Testing 14 moments of two boson modes

The a are boson annihilation operators. Does any state have these means?
  (a) ⟨a₁²⟩ = 0.1, ⟨a₁a₂⟩ = 0, ⟨a₁†a₁⟩ = 0.84, ⟨a₂†a₁⟩ = −0.16, ⟨a₂†a₂⟩ = 0.26, ⟨a₁²a₂²⟩ = 0, ⟨a₁†a₁³⟩ = 0, ⟨a₁†²a₁²⟩ = 0.16, ⟨a₂†²a₂²⟩ = 0.16, ⟨a₁†a₁a₂²⟩ = −0.2, ⟨a₁†a₁²a₂⟩ = 0.2, ⟨a₂†a₁a₂²⟩ = −0.2, ⟨a₁†a₂†a₁²⟩ = 0.08, ⟨a₁†a₂†a₁a₂⟩ = 0.04
  (b) ⟨a₁²⟩ = 0.4, ⟨a₁a₂⟩ = 0.45, ⟨a₁†a₁⟩ = 0.35, ⟨a₂†a₁⟩ = −0.4, ⟨a₂†a₂⟩ = 1.25, ⟨a₁²a₂²⟩ = 0.3, ⟨a₁†a₁³⟩ = 0.4, ⟨a₁†²a₁²⟩ = 0.5, ⟨a₂†²a₂²⟩ = 0.7, ⟨a₁†a₁a₂²⟩ = 0.6, ⟨a₁†a₁²a₂⟩ = 0, ⟨a₂†a₁a₂²⟩ = 0.1, ⟨a₁†a₂†a₁²⟩ = 0.1, ⟨a₁†a₂†a₁a₂⟩ = 0.65
  (c) ⟨a₁²⟩ = 0.2, ⟨a₁a₂⟩ = −0.1, ⟨a₁†a₁⟩ = 0.3, ⟨a₂†a₁⟩ = 0.2, ⟨a₂†a₂⟩ = 1, ⟨a₁²a₂²⟩ = −0.1, ⟨a₁†a₁³⟩ = 0.4, ⟨a₁†²a₁²⟩ = 0.4, ⟨a₂†²a₂²⟩ = 0.4, ⟨a₁†a₁a₂²⟩ = −0.2, ⟨a₁†a₁²a₂⟩ = 0.1, ⟨a₂†a₁a₂²⟩ = 0.4, ⟨a₁†a₂†a₁²⟩ = 0.2, ⟨a₁†a₂†a₁a₂⟩ = 0.1
  (d) ⟨a₁²⟩ = 0.4, ⟨a₁a₂⟩ = 0, ⟨a₁†a₁⟩ = 2.2, ⟨a₂†a₁⟩ = 0.8, ⟨a₂†a₂⟩ = 0.3, ⟨a₁²a₂²⟩ = 0.3, ⟨a₁†a₁³⟩ = 0, ⟨a₁†²a₁²⟩ = 1.6, ⟨a₂†²a₂²⟩ = 0.4, ⟨a₁†a₁a₂²⟩ = 0, ⟨a₁†a₁²a₂⟩ = 0.2, ⟨a₂†a₁a₂²⟩ = −0.2, ⟨a₁†a₂†a₁²⟩ = 0.4, ⟨a₁†a₂†a₁a₂⟩ = 0.1

(a) For A = x₁·a₁†² + x₂·a₁†a₁ + x₃·a₁†a₂ + x₄·a₂² with real x, every state has ⟨A†A⟩ = xᵀMx ≥ 0. Here Mᵢⱼ is the real part of ⟨Oᵢ†Oⱼ⟩, for the operators O in A. The given means are real, so the adjoint of each operator has the same mean:
  M₁₁ = 2 + 4⟨a₁†a₁⟩ + ⟨a₁†²a₁²⟩; M₁₂ = 2⟨a₁²⟩ + ⟨a₁†a₁³⟩; M₁₃ = 2⟨a₁a₂⟩ + ⟨a₁†a₁²a₂⟩; M₁₄ = ⟨a₁²a₂²⟩
  M₂₂ = ⟨a₁†a₁⟩ + ⟨a₁†²a₁²⟩; M₂₃ = ⟨a₂†a₁⟩ + ⟨a₁†a₂†a₁²⟩; M₂₄ = ⟨a₁†a₁a₂²⟩
  M₃₃ = ⟨a₂†a₂⟩ + ⟨a₁†a₂†a₁a₂⟩; M₃₄ = ⟨a₂†a₁a₂²⟩
  M₄₄ = ⟨a₂†²a₂²⟩
With the given numbers, M = [[5.52, 0.2, 0.2, 0], [0.2, 1, −0.08, −0.2], [0.2, −0.08, 0.3, −0.2], [0, −0.2, −0.2, 0.16]]. No principal 2 × 2 minor is negative. Completing squares,
  50xᵀMx = (1/2)(−5x₂ − 5x₃ + 4x₄)² + (1/10)(20x₁ − 33x₂ + 5x₃)² + (4/59)(59x₁ + 19x₂)² − (28283/295)x₂².

The squared forms are independent, so a negative coefficient makes xᵀMx negative for some x, and no state has these means. For example, A = 2a₁†a₂ + a₁†a₁ + 3a₂² demands 4⟨a₂†a₁⟩ + ⟨a₁†a₁⟩ + 4⟨a₂†a₂⟩ + 12⟨a₂†a₁a₂²⟩ + 6⟨a₁†a₁a₂²⟩ + 4⟨a₁†a₂†a₁a₂⟩ + 4⟨a₁†a₂†a₁²⟩ + ⟨a₁†²a₁²⟩ + 9⟨a₂†²a₂²⟩ ≥ 0, but 4·(−0.16) + 0.84 + 4·0.26 + 12·(−0.2) + 6·(−0.2) + 4·0.04 + 4·0.08 + 0.16 + 9·0.16 = −0.28.

(b) With the given numbers, M = [[3.9, 1.2, 0.9, 0.3], [1.2, 0.85, −0.3, 0.6], [0.9, −0.3, 1.9, 0.1], [0.3, 0.6, 0.1, 0.7]]. Completing squares,
  20xᵀMx = (2/7)(3x₁ + 6x₂ + x₃ + 7x₄)² + (3/77)(44x₁ + 11x₂ + 10x₃)² + 2(x₂ − 6x₃)² − (420/11)x₃².

No state has these means: A = −a₁†a₂ − 3a₁†a₁ + a₁†² + 2a₂² demands 2 − 4⟨a₁a₂⟩ + 6⟨a₂†a₁⟩ − 12⟨a₁²⟩ + 13⟨a₁†a₁⟩ + ⟨a₂†a₂⟩ − 4⟨a₂†a₁a₂²⟩ + 4⟨a₁²a₂²⟩ − 12⟨a₁†a₁a₂²⟩ + ⟨a₁†a₂†a₁a₂⟩ − 2⟨a₁†a₁²a₂⟩ + 6⟨a₁†a₂†a₁²⟩ − 6⟨a₁†a₁³⟩ + 10⟨a₁†²a₁²⟩ + 4⟨a₂†²a₂²⟩ ≥ 0, but 2 − 4·0.45 + 6·(−0.4) − 12·0.4 + 13·0.35 + 1.25 − 4·0.1 + 4·0.3 − 12·0.6 + 0.65 + 6·0.1 − 6·0.4 + 10·0.5 + 4·0.7 = −0.95.

(c) With the given numbers, M = [[3.6, 0.8, −0.1, −0.1], [0.8, 0.7, 0.4, −0.2], [−0.1, 0.4, 1.1, 0.4], [−0.1, −0.2, 0.4, 0.4]]. Completing squares,
  10xᵀMx = (1/4)(−x₁ − 2x₂ + 4x₃ + 4x₄)² + (1/7)(6x₂ + 7x₃)² + (3/56)(35x₁ + 4x₂)² − (239/8)x₁².

No state has these means: A = 3a₁†a₂ − 4a₁†a₁ + a₁†² − 4a₂² demands 2 + 12⟨a₁a₂⟩ − 24⟨a₂†a₁⟩ − 16⟨a₁²⟩ + 20⟨a₁†a₁⟩ + 9⟨a₂†a₂⟩ − 24⟨a₂†a₁a₂²⟩ − 8⟨a₁²a₂²⟩ + 32⟨a₁†a₁a₂²⟩ + 9⟨a₁†a₂†a₁a₂⟩ + 6⟨a₁†a₁²a₂⟩ − 24⟨a₁†a₂†a₁²⟩ − 8⟨a₁†a₁³⟩ + 17⟨a₁†²a₁²⟩ + 16⟨a₂†²a₂²⟩ ≥ 0, but 2 + 12·(−0.1) − 24·0.2 − 16·0.2 + 20·0.3 + 9 − 24·0.4 − 8·(−0.1) + 32·(−0.2) + 9·0.1 + 6·0.1 − 24·0.2 − 8·0.4 + 17·0.4 + 16·0.4 = −0.7.

(d) With the given numbers, M = [[12.4, 0.8, 0.2, 0.3], [0.8, 3.8, 1.2, 0], [0.2, 1.2, 0.4, −0.2], [0.3, 0, −0.2, 0.4]]. Completing squares,
  10xᵀMx = (1/4)(3x₁ − 2x₃ + 4x₄)² + (1/12)(7x₁ + 24x₂ + 6x₃)² + (1/1059)(353x₁ − 18x₂)² − (3638/353)x₂².

No state has these means: A = −3a₁†a₂ + a₁†a₁ − a₂² demands −6⟨a₂†a₁⟩ + ⟨a₁†a₁⟩ + 9⟨a₂†a₂⟩ + 6⟨a₂†a₁a₂²⟩ − 2⟨a₁†a₁a₂²⟩ + 9⟨a₁†a₂†a₁a₂⟩ − 6⟨a₁†a₂†a₁²⟩ + ⟨a₁†²a₁²⟩ + ⟨a₂†²a₂²⟩ ≥ 0, but −6·0.8 + 2.2 + 9·0.3 + 6·(−0.2) + 9·0.1 − 6·0.4 + 1.6 + 0.4 = −0.6.